Band minimum with Rashba spin–orbit coupling, in a rectangular lattice with plane group p2mm

A spin-½ particle in the infinite plane has H = p² + p₁σy − p₂σx + V, where p₁ and p₂ are the components of −i∇ along ∇x and across it (on the side of ∇y), and

V = −0.3 C₁ + 0.1 C₂
C₁ = cos x
C₂ = cos x cos y

The coordinates are the phases bᵢ·r of the cell's reciprocal basis, so ∇² = ∂x² + 2∂y², with energies in units of ħ²b₁²/2m. Reciprocal vectors G = (h, j) have integer entries, and |G|² = h² + 2j². Bound its least energy E₁ over all Bloch vectors.

Bounds are rounded outwards (lower ones down, upper ones up), and squared distances are rounded up. Percentages come from the printed numbers.

Term by term, V ≥ v = −(0.3×1 + 0.1×1) = −0.4. First bound E₀, the least energy of p² + V, whose eigenfunction is positive and so fully symmetric.

function | t = p² | mean square
f₁ = 1 | 0 | 1
f₂ = cos x | 1 | 1/2
f₃ = cos y | 2 | 1/2
f₄ = cos x cos y | 3 | 1/4
f₅ = cos 2x | 4 | 1/2
f₆ = cos 2x cos y | 6 | 1/4

C₁f₁ = f₂
C₂f₁ = f₄
Vf₁ = −0.3 f₂ + 0.1 f₄
C₁f₂ = (1/2) f₁ + (1/2) f₅
C₂f₂ = (1/2) f₃ + (1/2) f₆
Vf₂ = −0.15 f₁ + 0.05 f₃ − 0.15 f₅ + 0.05 f₆

Orthogonal to f₁ and f₂, p² + V ≥ t + v ≥ 2 − 0.4 = 1.6. So E = −0.045 is a lower bound if the Schur complement of p² + V − E on f₁ and f₂ is nonnegative. Each other function lowers that by at most the product of its couplings over t + v − E, which leaves [[a, b], [b, c]], with
a = 0.045 − 0.0025/2.645 ≥ 0.044
c = 0.5225 − 0.00125/1.645 − 0.01125/3.645 − 0.000625/5.645 ≥ 0.5185
b = −0.15
As a > 0 and ac ≥ b², E₀ ≥ −0.045. From above, f₁ + u f₂ has energy (−0.3 u + 0.5 u²)/(1 + 0.5 u²), and u = 0.29 gives E₀ ≤ −0.043. More functions give −0.0443 ≤ E₀ ≤ −0.0442.

Without V the least energy is min [p² − |p|] = −0.25, so E₁ ≥ −0.650. Multiplying the minimizing spinor plane wave by that eigenfunction gives E₁ ≤ E₀ − 0.25 ≤ −0.294. Completing squares, H = (p₁ + 0.5σy)² + (p₂ − 0.5σx)² − 0.5 + V. A gauge field, even a matrix one, can't bring the kinetic energy below that of the spinor's modulus, so this diamagnetic inequality gives E₁ ≥ E₀ − 0.5 ≥ −0.545. Or give a share s of p² to the spin terms and the rest to V, and add the two parts' least energies. These rows include the best of s = 0.1, 0.2, …, 0.9:

s | spin part ≥ | lattice part ≥ | E₁ ≥
0.6 | −0.417 | −0.097 | −0.514
0.8 | −0.313 | −0.149 | −0.462

V's symmetries, with the spin turned to match, and time reversal leave 1/4 of the zone, a quadrilateral with corners Γ = (0, 0), X = (1/2, 0), Y = (0, 1/2) and S = (1/2, 1/2). Keep 86 spinor waves, and use H ≥ p² − |p| − 0.4 on the rest, with |p| ≥ |G| − max |k|, in a Schur complement at energy 0.8, to get a lower matrix. Cut the domain into cells, and let μ be the lower matrix's least eigenvalue at k, which is at most the lowest band there. For any point c, μ − |k − c|² is concave in k, so its least value at the corners bounds the whole cell. With rounded entries, eight triangles give E₁ ≥ −0.368:

corners | μ there | c | squared distance to c | least difference
Γ, Y, (1/4, 1/4) | −0.163, −0.278, −0.337 | (0.11, 0.31) | 0.205, 0.085, 0.027 | −0.368
Γ, (1/4, 0), (1/4, 1/4) | −0.163, −0.245, −0.337 | (0.25, 0.22) | 0.160, 0.097, 0.002 | −0.342
(1/4, 0), X, (1/4, 1/4) | −0.245, −0.295, −0.337 | (0.35, 0.15) | 0.055, 0.068, 0.030 | −0.367
(1/4, 1/4), Y, (1/4, 1/2) | −0.337, −0.278, −0.270 | (0.16, 0.34) | 0.025, 0.077, 0.060 | −0.362
(1/4, 1/4), (1/4, 1/2), S | −0.337, −0.270, −0.260 | (0.32, 0.32) | 0.015, 0.070, 0.098 | −0.358
(1/4, 1/4), (3/8, 1/8), (1/2, 1/4) | −0.337, −0.328, −0.354 | (0.41, 0.25) | 0.026, 0.033, 0.009 | −0.363
(1/4, 1/4), (1/2, 1/4), S | −0.337, −0.354, −0.260 | (0.41, 0.28) | 0.028, 0.010, 0.105 | −0.365
(3/8, 1/8), X, (1/2, 1/4) | −0.328, −0.295, −0.354 | (0.5, 0.18) | 0.022, 0.065, 0.010 | −0.364

Ritz's value at about (0.500, 0.247), found by the bisection below, gives E₁ ≤ −0.353739. The slack is the distance to the best upper bound, as a share of E₀ − E₁ ≈ 0.310. Now bisect the worst cell repeatedly, each half keeping its parent's bound if that is better. Here the corner values and distances aren't rounded.

method | E₁ ≥ | slack | time
diamagnetic | −0.545 | 62% | –
sharing, s = 0.8 | −0.462 | 35% | –
two triangles | −0.417 | 20% | 9 ms
eight triangles | −0.365 | 3.6% | 49 ms
30 triangles | −0.35418 | 0.14% | 0.2 s
120 triangles | −0.353740 | 0.00032% | 1.1 s

So −0.353740 ≤ E₁ ≤ −0.353739. At Γ the band is at least −0.163, so the minimum isn't there. The spin terms gain between 1.23 and 1.24 times what they do without V. At other couplings:

spin–orbit terms times | E₀ − E₁ | without V | a near-best k
0.5 | [0.071, 0.072] | 0.063 | (0.0001, 0.17)
1 | [0.309, 0.310] | 0.250 | (0.50, 0.25)
1.5 | [0.661, 0.662] | 0.563 | (0.50, 0.43)